Relaxation rate of a facilitated spin chain

In equilibrium the sites of an infinite chain independently hold 0 or 1, with probabilities 1/2 and 1/2. Site i is redrawn at rate 1 if at least one of the sets {i + 1} and {i + 3} holds only 1's, and is frozen otherwise. Bound the generator's gap Δ.

All bounds are rounded outwards (lower ones down, upper ones up). The percentage width comes from the printed bounds.

Minus the generator is H = Σhᵢ, where hᵢ = g(1 − average over site i), and the rate g depends on the context, which is written with a dot for that site. A site with 111 on its right is always mobile, so that string can spread to free any site, and only constants are invariant.

On 2 free sites (in parentheses) between fixed ones, the nonzero blocks of H are
(00,01,10,11)001 (and 2 more with this spectrum): [[1,−1,0,0], [−1,2,0,−1], [0,0,1,−1], [0,−1,−1,2]]/2, characteristic polynomial x(x − 1)(2x² − 4x + 1), eigenvalues 0, (2 − √2)/2, 1, (2 + √2)/2
(00,10)010 (and 2 more with this spectrum): [[1,−1], [−1,1]]/2, eigenvalues 0, 1
(00,01,10,11)011 (and 2 more with this spectrum): [[2,−1,−1,0], [−1,2,0,−1], [−1,0,2,−1], [0,−1,−1,2]]/2, eigenvalues 0, 1 (×2), 2

On 3 free sites, the slowest blocks of H are
(000,001,010,011,100,101,110,111)001: [[1,−1,0,0,0,0,0,0], [−1,2,0,−1,0,0,0,0], [0,0,2,−1,0,0,−1,0], [0,−1,−1,3,0,0,0,−1], [0,0,0,0,1,−1,0,0], [0,0,0,0,−1,2,0,−1], [0,0,−1,0,0,0,2,−1], [0,0,0,−1,0,−1,−1,3]]/2, characteristic polynomial x(x − 1)²(2x² − 4x + 1)(2x³ − 8x² + 8x − 1), eigenvalues 0, 0.145, (2 − √2)/2, 1 (×2), 1.40, …
(000,010,100,110)010 (and 2 more with this spectrum): [[1,−1,0,0], [−1,2,0,−1], [0,0,1,−1], [0,−1,−1,2]]/2, characteristic polynomial x(x − 1)(2x² − 4x + 1), eigenvalues 0, (2 − √2)/2, 1, (2 + √2)/2

Upper bounds. A test function Σₓe^(ikx)uₓ gives Δ ≤ f/S, its Dirichlet form over its variance, per site. Below, [w] is 1 where the string w occurs and 0 elsewhere. For u = [000000] at k = 0, f sums probability × rate × |change|² over one direction of each move that contributes: 00000(1→0)001 1/512 × 1/2 × 9; 00000(1→0)011 1/512 × 1/2 × 4; 00000(1→0)1 1/128 × 1/2 × 1; 10000(1→0)001 1/512 × 1/2 × 4; 10000(1→0)011 1/512 × 1/2 × 1; 1000(1→0)001 1/256 × 1/2 × 1. S is the Fourier sum of the covariances at all distances. The best few distinct bounds from each length of string, with k the best multiple of π/2 or π/3 for each u:
u | mean | covariance at distance 0, 1, … | k | S | f | Δ ≤
[0] | 1/2 | 1/4 | 0 | 1/4 | 3/16 | 3/4
[00] | 1/4 | 3/16, 1/16 | 0 | 5/16 | 7/32 | 7/10
[01] | 1/4 | 3/16, −1/16 | π | 5/16 | 11/32 | 11/10
[000] | 1/8 | 7/64, 3/64, 1/64 | 0 | 15/64 | 3/16 | 4/5
[100] | 1/8 | 7/64, −1/64, −1/64 | π/2 | 9/64 | 1/8 | 8/9
[0000] | 1/16 | 15/256, 7/256, 3/256, 1/256 | 0 | 37/256 | 3/32 | 24/37
[00000] | 1/32 | 31/1024, 15/1024, 7/1024, 3/1024, … | 0 | 83/1024 | 3/64 | 48/83
[000000] | 1/64 | 63/4096, 31/4096, 15/4096, 7/4096, … | 0 | 177/4096 | 3/128 | 32/59
Optimizing u on 2, 3, 7, 9 sites (2, 4, 64, 256 parameters, 0.3 s) gives Δ ≤ 0.675, 0.671, 0.382, 0.353.

Lower bounds. Let εₘ be the least nonzero level of m consecutive terms with the worst fixed boundary. Terms more than 3 apart commute, so their products are ≥ 0, and ‖h‖ ≤ 1. Squaring the block and adding its translates, as Knabe did, then gives Δ ≥ (mεₘ − 3²)/(m − 3), which no length below makes positive. More flexibly, a semidefinite program makes Σᵢⱼhᵢhⱼ/(m − |i − j|) − γΣhᵢ/m + Y⊗1 − 1⊗Y ≥ 0 on the block, where Y acts on the excited states of m − 1 terms, within each class of strings that they connect. Over all translates Y cancels and only distant products are missing, so H² ≥ γH and Δ ≥ γ.
m | largest matrix | εₘ ≥ | that boundary | unknowns in Y | γ | seconds
4 | 16 | 0.1453 | …001 | 187 | fails (≈ −0.078) | 0.04
5 | 32 | 0.1453 | …001 | 811 | 0.0590 | 0.3
6 | 64 | 0.1453 | …001 | 3371 | 0.136 | 7
7 | 128 | 0.1453 | …001 | – | not run | 0.05
8 | 256 | 0.1453 | …001 | – | not run | 0.2

What mattered at m = 5. Each version of that inequality is limited by a worst block state (uncertified), whose products at distance 0, 1, … add up to about the best γ, in units of its energy. With Y = 0 it has 19, 20, 4, 30, 27% of its energy on successive terms (averaged over degenerate states), whereas Y forces equal shares.
version | % of its energy in the leading contexts | products by distance | γ
Y = 0 | ·001: 85, ·100: 7, ·011: 5, ·110: 2, the rest: 1 | 1.000, −0.239, 0.194, −1.475, ≈0 | none
no products beyond distance 3 | ·001: 53, ·100: 16, ·011: 11, ·110: 10, the rest: 10 | 1.000, −0.335, 0.254, −0.954 | none
full | ·001: 54, ·100: 15, ·011: 13, ·110: 9, the rest: 9 | 1.0000, −0.2674, 0.2139, −0.9361, 0.0486 | 0.0590

So 0.136 ≤ Δ ≤ 0.353, a width of 61% of the upper bound.